Cutting a C₂₂H₁₆ anion with four hexagons into fragments: lower bounds in the extended Hubbard model

The neutral parent is C₂₂H₁₆, with the SMILES C=C(c1ccccc1)c1c2ccccc2cc2ccccc12. Its 22 carbons, numbered in that order, have one π orbital each, and the 25 bonds are 1–2–…–8, 9–10–…–22, 2–9, 3–8, 9–22, 10–15 and 17–22. The Hamiltonian is H = −t Σ hᵢⱼ + U Σ nᵢ↑nᵢ↓ + V Σ (nᵢ − 1)(nⱼ − 1), where hᵢⱼ = Σσ (c†ᵢσ cⱼσ + h.c.) hops along a bond. Here t = 1, U = 8 and V = 1.5 on the bonds, so energies are in units of t.

We bound E₀, the lowest energy of this finite lattice model with 23 π electrons, using interacting pieces of at most six atoms.

Bounds are rounded outwards (lower ones down, upper ones up, after a tiny safety margin that can shift even round values). Gaps and percentages come from the printed numbers.

From above, the best determinant found gives −0.573 and a matrix-product state of bond dimension 300 gives E₀ ≤ −3.319, with a hopping energy of −18.8. For a lower bound, put xᵢ = nᵢ − 1 and qᵢ = xᵢ²/2. Since Σxᵢ = 1, the on-site terms equal 8Σqᵢ + 4, and any multiple μ(Σxᵢ − 1) can be subtracted. If H is cut into pieces, E₀ is at least the sum of their lowest eigenvalues, each taken over all electron numbers N and spins S (Anderson's bound).

Start with the bonds. Each term is shared equally among those of the 25 pieces that contain it. Here μ = 4.2, which leaves a constant of 8.2. Like pieces share a row.

piece | how many | N, S | energy ≥
−h₁₂ + 8q₁ + (8/3)q₂ − 4.2x₁ − 1.4x₂ + 1.5x₁x₂ | 1 | 2, 0 | −1.166
−h₂₃ + (8/3)(q₂ + q₃) − 1.4(x₂ + x₃) + 1.5x₂x₃ | 6 | 2, 0 | −1.501
−h₃₄ + (8/3)q₃ + 4q₄ − 1.4x₃ − 2.1x₄ + 1.5x₃x₄ | 8 | 2, 0 | −1.330
−h₄₅ + 4(q₄ + q₅) − 2.1(x₄ + x₅) + 1.5x₄x₅ | 10 | 2, 0 | −1.109

So E₀ ≥ 8.2 − 1.166 − 6×1.501 − 8×1.330 − 10×1.109 = −23.702. The pieces' ground states disagree: ⟨q₄⟩ is 0.117 in {4, 5} but 0.158 in {3, 4} (the symmetry-averaged trial state has 0.058). Moving a little of a term to the piece where it contributes the higher energy raises the sum.

The next table tunes the shares, then adds a free-electron piece that spans the whole graph (its minimum is −Σ|one-electron levels|), and then lets overlapping pieces trade terms Sᵢ·Sⱼ, xᵢxⱼ and longer hops that cancel in the sum. Each entry has its own tuned μ. A piece that lies inside a larger one is dropped. A linking piece is a bond that those rings miss, with its neighbours if that makes at most six.

pieces | how many | atoms in each | equal | tuned | free piece | trades | gap/hopping energy | seconds
bonds | 25 | 2 | −23.68 | −23.30 | −16.63 | −16.63 | 71% | 3.0
stars (an atom and its neighbours) | 21 | 3–4 | −9.67 | −7.16 | −7.16 | −7.08 | 20% | 7.5
connected triples | 35 | 3 | −11.88 | −9.71 | −9.69 | −9.53 | 33% | 8.7
hexagons with linking pieces | 6 | 6 | −6.32 | −5.48 | −5.48 | −5.38 | 11% | 36
connected sets of four | 57 | 4 | −11.19 | −6.50 | −6.50 | −6.29 | 16% | 54
bonds with all their neighbours | 24 | 4–6 | −8.83 | −5.91 | −5.91 | −5.66 | 12% | 64

For the hexagons with linking pieces, the three steps remove 28%, 0% and 3% of the equal shares' gap.

Here is a whole certificate on the hexagons with linking pieces, with the shares from the column “tuned” rounded. Here μ = 2.6, which leaves a constant of 6.6. Copies are images under the symmetries of H. A piece's slack is its mean in the symmetry-averaged trial state less its bound.

piece | copies | N, S | energy ≥ | slack
−0.4h₁₂ − 0.6h₂₃ − 0.2h₂₉ − 0.3(h₃₄ + h₃₈) + 3.3(q₁ + q₃) + 3.2q₂ + 0.8(q₄ + q₈) + 0.2q₉ − 1.1x₁ − x₂ − 0.9x₃ − 0.3(x₄ + x₈) − 0.1x₉ + 0.6x₁x₂ + 0.9x₂x₃ + 0.1x₂x₉ + 0.4(x₃x₄ + x₃x₈) | 1 | 7, 1/2 | −0.903 | 0.218
−0.6h₁₂ − 0.4h₂₃ − 0.8h₂₉ − 0.7(h₉,₁₀ + h₉,₂₂) + 4.7q₁ + 4.8q₂ + 1.2q₃ + 6.4q₉ + 1.6(q₁₀ + q₂₂) − 1.5x₁ − 1.6x₂ − 0.5x₃ − 1.8x₉ − 0.6(x₁₀ + x₂₂) + 0.9(x₁x₂ + x₉x₁₀ + x₉x₂₂) + 0.6x₂x₃ + 1.4x₂x₉ | 1 | 7, 1/2 | −1.640 | 0.478
−0.7(h₃₄ + h₃₈) − (h₄₅ + h₅₆ + h₆₇ + h₇₈) + 3.5q₃ + 7.2(q₄ + q₈) + 8(q₅ + q₆ + q₇) − 1.2x₃ − 2.3(x₄ + x₈) − 2.6(x₅ + x₆ + x₇) + 1.1(x₃x₄ + x₃x₈) + 1.5(x₄x₅ + x₅x₆ + x₆x₇ + x₇x₈) | 1 | 6, 0 | −2.320 | 0.114
−0.3(h₉,₁₀ + h₉,₂₂ + h₁₀,₁₅ + h₁₇,₂₂) − (h₁₅,₁₆ + h₁₆,₁₇) + 1.4q₉ + 1.9(q₁₀ + q₂₂) + 3.6(q₁₅ + q₁₇) + 8q₁₆ − 0.7x₉ − 0.5(x₁₀ + x₂₂) − 1.1(x₁₅ + x₁₇) − 2.6x₁₆ + 0.6(x₉x₁₀ + x₉x₂₂ + x₁₀x₁₅ + x₁₇x₂₂) + 1.5(x₁₅x₁₆ + x₁₆x₁₇) | 1 | 6, 0 | −1.896 | 0.669
−(h₁₀,₁₁ + h₁₁,₁₂ + h₁₂,₁₃ + h₁₃,₁₄ + h₁₄,₁₅) − 0.7h₁₀,₁₅ + 4.5q₁₀ + 8(q₁₁ + q₁₂ + q₁₃ + q₁₄) + 4.4q₁₅ − 1.5(x₁₀ + x₁₅) − 2.6(x₁₁ + x₁₂ + x₁₃ + x₁₄) + 1.5(x₁₀x₁₁ + x₁₁x₁₂ + x₁₂x₁₃ + x₁₃x₁₄ + x₁₄x₁₅) + 0.9x₁₀x₁₅ | 2 | 6, 0 | −2.705 | 0.385

So E₀ ≥ 6.6 − 0.903 − 1.640 − 2.320 − 1.896 − 2×2.705 = −5.569. The slacks of all copies add up to 2.249, which is this certificate's gap up to rounding, and 34% of that lies in the piece on {10, 11, 12, 13, 14, 15} and its image. The best entry in the table of all the cuts gives −5.38 ≤ E₀ ≤ −3.319.